A conformal image of the disc, of degree 7

The region is the image of |z| < 1 under f = z + z²/2 + z³/3 + z⁴/4 + z⁵/5 + z⁶/6 + 3z⁷/28. Bound the lowest eigenvalue λ of the continuum −∇² with a hard wall.

Bounds are rounded outwards (lower ones down, upper ones up). Gaps and percentages come from the printed bounds.

Here f′ = 1 + z + z² + z³ + z⁴ + z⁵ + 3z⁶/4. As (1 − z)f′ = 1 − z⁶/4 − 3z⁷/4 has a positive real part, f is close-to-convex and so one-to-one (Kaplan). Pulled back to the disc, with z = r exp(iθ), the problem is −∇²ψ = λ|f′|²ψ. The area is π(1 + 1/2 + 1/3 + 1/4 + 1/5 + 1/6 + 9/112) ≤ 2.53036π, so with j = 2.4048255…, Faber–Krahn gives λ ≥ j²/2.53036 ≥ 2.285. The trial state 1 − r² gives λ ≤ 1/(1/6 + 1/24 + 1/60 + 1/120 + 1/210 + 1/336 + 1/896) ≤ 4.130. The torsion function solves −∇²w₁ = |f′|² term by term:

source | term of w₁ | ∫source×w₁/π
1 | (1 − r²)/4 | 111/512
r² | (1 − r⁴)/16 | 5/64
r⁴ | (1 − r⁶)/36 | 0.04107
r⁶ | (1 − r⁸)/64 | 0.02552
r⁸ | (1 − r¹⁰)/100 | 0.01747
r¹⁰ | (1 − r¹²)/144 | 0.01274
9r¹²/16 | 9(1 − r¹⁴)/3136 | 0.00546
2r × cos θ | (r − r³)/4 × cos θ | 83/896
2r³ × cos θ | (r − r⁵)/12 × cos θ | 11/224
2r⁵ × cos θ | (r − r⁷)/24 × cos θ | 29/945
2r⁷ × cos θ | (r − r⁹)/40 × cos θ | 0.02108
2r⁹ × cos θ | (r − r¹¹)/60 × cos θ | 0.01541
3r¹¹/2 × cos θ | (r − r¹³)/112 × cos θ | 0.00883
2r² × cos 2θ | (r² − r⁴)/6 × cos 2θ | 137/4032
2r⁴ × cos 2θ | (r² − r⁶)/16 × cos 2θ | 19/896
2r⁶ × cos 2θ | (r² − r⁸)/30 × cos 2θ | 11/756
2r⁸ × cos 2θ | (r² − r¹⁰)/48 × cos 2θ | 0.01062
3r¹⁰/2 × cos 2θ | 3(r² − r¹²)/280 × cos 2θ | 0.00608
2r³ × cos 3θ | (r³ − r⁵)/8 × cos 3θ | 27/1792
2r⁵ × cos 3θ | (r³ − r⁷)/20 × cos 3θ | 0.01030
2r⁷ × cos 3θ | (r³ − r⁹)/36 × cos 3θ | 17/2268
3r⁹/2 × cos 3θ | 3(r³ − r¹¹)/224 × cos 3θ | 0.00428
2r⁴ × cos 4θ | (r⁴ − r⁶)/10 × cos 4θ | 0.00705
2r⁶ × cos 4θ | (r⁴ − r⁸)/24 × cos 4θ | 0.00511
3r⁸/2 × cos 4θ | (r⁴ − r¹⁰)/56 × cos 4θ | 0.00291
2r⁵ × cos 5θ | (r⁵ − r⁷)/12 × cos 5θ | 25/8064
3r⁷/2 × cos 5θ | 3(r⁵ − r⁹)/112 × cos 5θ | 11/6272
3r⁶/2 × cos 6θ | 3(r⁶ − r⁸)/56 × cos 6θ | 0.00072

The last column adds up to m₁ ≤ 0.75916. The disc with the same torsional rigidity πm₁ has a lower level (Kohler-Jobin), so λ ≥ j²/√(8m₁) ≥ 2.3466. Iterate −∇²wₙ₊₁ = |f′|²wₙ exactly, with mₙ = ∫|f′|²wₙ/π and m₀ = area/π. Then wₙ has the energy m₂ₙ₋₁/m₂ₙ, an upper bound, and the variance m₂ₙ₋₂/m₂ₙ − (m₂ₙ₋₁/m₂ₙ)². From below, Payne–Rayner's (∫ψ)² ≥ (4π/λ)∫ψ² gives λ²ⁿ⁺¹ ≥ 4/m₂ₙ, and Temple can use λ₂ ≥ 4.57, twice Faber–Krahn's bound (Krahn–Szegő).

n | m₂ₙ₋₁ | m₂ₙ | variance | Payne–Rayner | Temple | upper | Temple's gap/upper | time so far
1 | 0.7591564 | 0.3078762 | 2.139 | 2.3508 | 1.449 | 2.466 | 41% | 5 ms
2 | 0.1290290 | 0.05436897 | 0.031 | 2.3623 | 2.359 | 2.374 | 0.63% | 30 ms
3 | 0.02293236 | 0.009674524 | 0.00108 | 2.3646 | 2.36989 | 2.37039 | 0.021% | 0.1 s

The best mixtures of the first two, three and four iterates put λ in [2.3640, 2.3708], [2.370256, 2.370276] and [2.370274, 2.370275]. Against the last upper bound, Faber–Krahn is 3.6% too low, and Kohler-Jobin 1.0%.